A waveguide of width 4 with one bulge

x | 0 | 3 | 7 | 8 | 14 | 18
ceiling | 4 | 6 | 5 | 5 | 3 | 4
floor | 0 | 0 | 0 | 0 | 0 | 0

Two hard walls run straight between these heights, and level beyond them. Bound the eigenvalues λₙ of −∇² below the continuum.

Bounds are rounded outwards (lower ones down, upper ones up), and all levels with the potential V are rounded down. Gaps and percentages come from the printed numbers.

The continuum's edge is π²/16 = 0.6168503. A cross-section of width w costs at least V = π²/w², so the lowest level of −f″ + Vf is a lower bound. Trial states f(x) times the local transverse ground state instead see W = V + (π²(a² + ab + b²)/3 + (a − b)²/4)/w², where a and b are the floor's and ceiling's slopes. So every level of −f″ + Wf is an upper bound (Born–Huang).

x | w | a, b | Ww²
0 to 3 | 4 to 6 | 0, 2/3 | 31π²/27 + 1/9 = 11.44
3 to 7 | 6 to 5 | 0, −1/4 | 49π²/48 + 1/64 = 10.09
7 to 8 | 5 | 0, 0 | π² = 9.870
8 to 14 | 5 to 3 | 0, −1/3 | 28π²/27 + 1/36 = 10.26
14 to 18 | 3 to 4 | 0, 1/4 | 49π²/48 + 1/64 = 10.09

At the energy edge − κ², the solution that decays on the left starts with f′/f = κ. By Sturm, a level lies lower exactly if f has a node or ends with f′/f < −κ. In unit steps, integrate with each step's least V at κ = 0.49, and with its largest W at κ = 0.41. The integration carries unrounded values.

to x | w there | least V | f′/f | largest W | f′/f
1 | 14/3 | 0.453 | 0.382 | 0.715 | 0.476
2 | 16/3 | 0.347 | 0.254 | 0.525 | 0.376
3 | 6 | 0.274 | 0.117 | 0.402 | 0.238
4 | 23/4 | 0.274 | 0.010 | 0.305 | 0.070
5 | 11/2 | 0.299 | −0.070 | 0.334 | −0.047
6 | 21/4 | 0.326 | −0.131 | 0.366 | −0.138
7 | 5 | 0.358 | −0.172 | 0.404 | −0.214
8 | 5 | 0.395 | −0.186 | 0.395 | −0.344
9 | 14/3 | 0.395 | −0.207 | 0.471 | −0.489
10 | 13/3 | 0.453 | −0.165 | 0.547 | −0.750
11 | 4 | 0.526 | −0.028 | 0.641 | −1.932
12 | 11/3 | 0.617 | 0.200 | 0.763 | node
13 | 10/3 | 0.734 | 0.441 | 0.924 | –
14 | 3 | 0.888 | 0.638 | 1.140 | –
15 | 13/4 | 0.934 | 0.721 | 1.121 | –
16 | 7/2 | 0.806 | 0.672 | 0.955 | –
17 | 15/4 | 0.702 | 0.601 | 0.824 | –
18 | 4 | 0.617 | 0.529 | 0.718 | –

The first ends above −0.49 with no node, so no level is below 0.3767. The second has a node, so λ₁ ≤ 0.4488. These and finer steps give these levels, where with V only the first is a bound:

step | levels with V | with W
1 | 0.3822, 0.5561 | 0.4461
1/4 | 0.3971, 0.5766 | 0.4268, 0.61293
1/32 | 0.4019, 0.5828 | 0.4217, 0.60738

Cutting off a lead 1.5 widths down with a Robin wall of coefficient κ leaves a tail that costs at least its threshold minus κ². So λₙ is at least the smaller of that and the cut region's n-th level, which finite elements bound by Lehmann–Goerisch. The same functions, with tails that decay at the rate κ, give upper bounds. Binding is the edge minus the upper bound.

n | κ | lower | upper | binding/edge | gap/binding
1 | 0.4488 | 0.415301 | 0.415302 | 32.7% | 0.00050%
2 | 0.1296 | 0.600024 | 0.600028 | 2.73% | 0.024%

Neumann cuts at x = 0 and 18 leave level 3 at or above 0.7968, so exactly two levels lie below the edge. Of the binding energies of the first two, in steps of 1/32, V gives 107% and 202%, and W gives 97% and 56%.